Seven quantum particles joined as a network of 11 bonds: bounds from springs

Seven distinguishable particles of mass 1 move in the two-dimensional continuum at zero total momentum. They are bonded along 17, 25, 26, 27, 35, 36, 37, 45, 46, 47, 67, and H = Σpᵢ²/2mᵢ + Σ_bonds v(r), with ħ = 1. Bound the ground-state energy E for v = −1/r and v = r.

Bounds are rounded outwards (lower ones down, upper ones up), and the constants in their formulas in the safe direction. Percentages come from the printed numbers.

If the kinetic energy is at least Σap², with each p conjugate to its bond, then E is at least the sum of the lowest levels e(a) of ap² + v. The naive split divides each particle's 1/2m equally among its bonds. Any springs kr²/2 on the bonds give a split that wastes nothing: if their ground state has ⟨r²⟩ = D on a bond, then a = kD²/2 and p = Σₗ⟨rₗ·r⟩pₗ/⟨r²⟩ (optimized Hall–Post). In the tables D, a and e are rounded down in turn, and sums count each bond of a row. For k = 1 the normal modes' z = ω² solve (z − 3)²(z⁴ − 16z³ + 87z² − 180z + 105) = 0, and are 0.943, 3, 3, 3.17, 5.48, 6.40, so Σω = ΣD ≈ 11.09.
bonds | naive a | D | a
17 | 1/2 + 1/10 = 3/5 | 1.286987 | 0.828167
25, 35, 45 | 1/6 + 1/6 = 1/3 | 1.041473 | 0.542333
26, 36, 46 | 1/6 + 1/8 = 7/24 | 0.976885 | 0.477152
27, 37, 47 | 1/6 + 1/10 = 4/15 | 0.956904 | 0.457832
67 | 1/8 + 1/10 = 9/40 | 0.875228 | 0.383012

For v = −1/r, scaling gives e(a) = −1/a. The best springs obey k ∝ 1/D^(3/2), solved by iteration (0.06 s) and rounded.
bond | naive e | e at k = 1 | tuned k | D | a | e
17 | −1.667 | −1.208 | 0.22 | 2.5977 | 0.7422 | −1.348
25 (×3) | −3.000 | −1.844 | 0.65 | 1.2558 | 0.5125 | −1.952
26 (×3) | −3.429 | −2.096 | 0.8 | 1.0927 | 0.4775 | −2.095
27 (×3) | −3.750 | −2.185 | 0.82 | 1.0788 | 0.4771 | −2.096
67 | −4.445 | −2.611 | 1 | 0.9428 | 0.4444 | −2.251
Summing over bonds gives E ≥ −36.649 (naive), −22.194 (k = 1) and −22.028 (tuned k). Parabolas α + 1.42 kr²/2 that touch v lie above it, so envelope theory gives Σα + Σω ≤ −16.514 + 9.240 × √1.42, and E ≤ −5.503. A Gaussian with variances sD has ⟨H⟩ ≤ 2.3100/s − 12.640/√s, so E ≤ −17.291 at s = 0.134. Write it as exp(−ρ²/4s). Any function of this hyperradius ρ sees at most −0.77000∇² − 40.981/ρ in 12 dimensions, the operator that reproduces those terms, so E ≤ −18.025.
Thus −22.028 ≤ E ≤ −18.025. Relative to the best upper bound, the three splits fall short by 103%, 23% and 22%, and the envelope misses by 69%. Tuning the springs closes 4% of the gap left at k = 1.

For v = r, scaling gives e(a) ≥ 1.73721 a^(1/3). The best springs obey k ∝ 1/√D, solved by iteration (0.07 s) and rounded.
bond | naive e | e at k = 1 | tuned k | D | a | e
17 | 1.465 | 1.63139 | 0.79 | 1.436698 | 0.815319 | 1.62291
25 (×3) | 1.204 | 1.41668 | 0.91 | 1.086526 | 0.537145 | 1.41215
26 (×3) | 1.152 | 1.35749 | 0.94 | 1.006014 | 0.475670 | 1.35608
27 (×3) | 1.118 | 1.33891 | 0.95 | 0.985668 | 0.461482 | 1.34246
67 | 1.056 | 1.26160 | 1 | 0.892517 | 0.398293 | 1.27816
Summing over bonds gives E ≥ 12.943 (naive), 15.23223 (k = 1) and 15.23314 (tuned k). Parabolas α + 1.08 kr²/2 that touch v lie above it, so envelope theory gives Σα + Σω ≤ 5.515 + 10.640 × √1.08, and E ≤ 16.573. A Gaussian with variances sD has ⟨H⟩ ≤ 2.6600/s + 14.110 √s, so E ≤ 15.291 at s = 0.522. Functions of its hyperradius see at most −0.88667∇² + 4.1589 ρ in 12 dimensions, so E ≤ 15.277.
Thus 15.23314 ≤ E ≤ 15.277. Relative to the best upper bound, the three splits fall short by 15%, 0.29% and 0.29%, and the envelope misses by 8.5%. Tuning the springs closes 2% of the gap left at k = 1.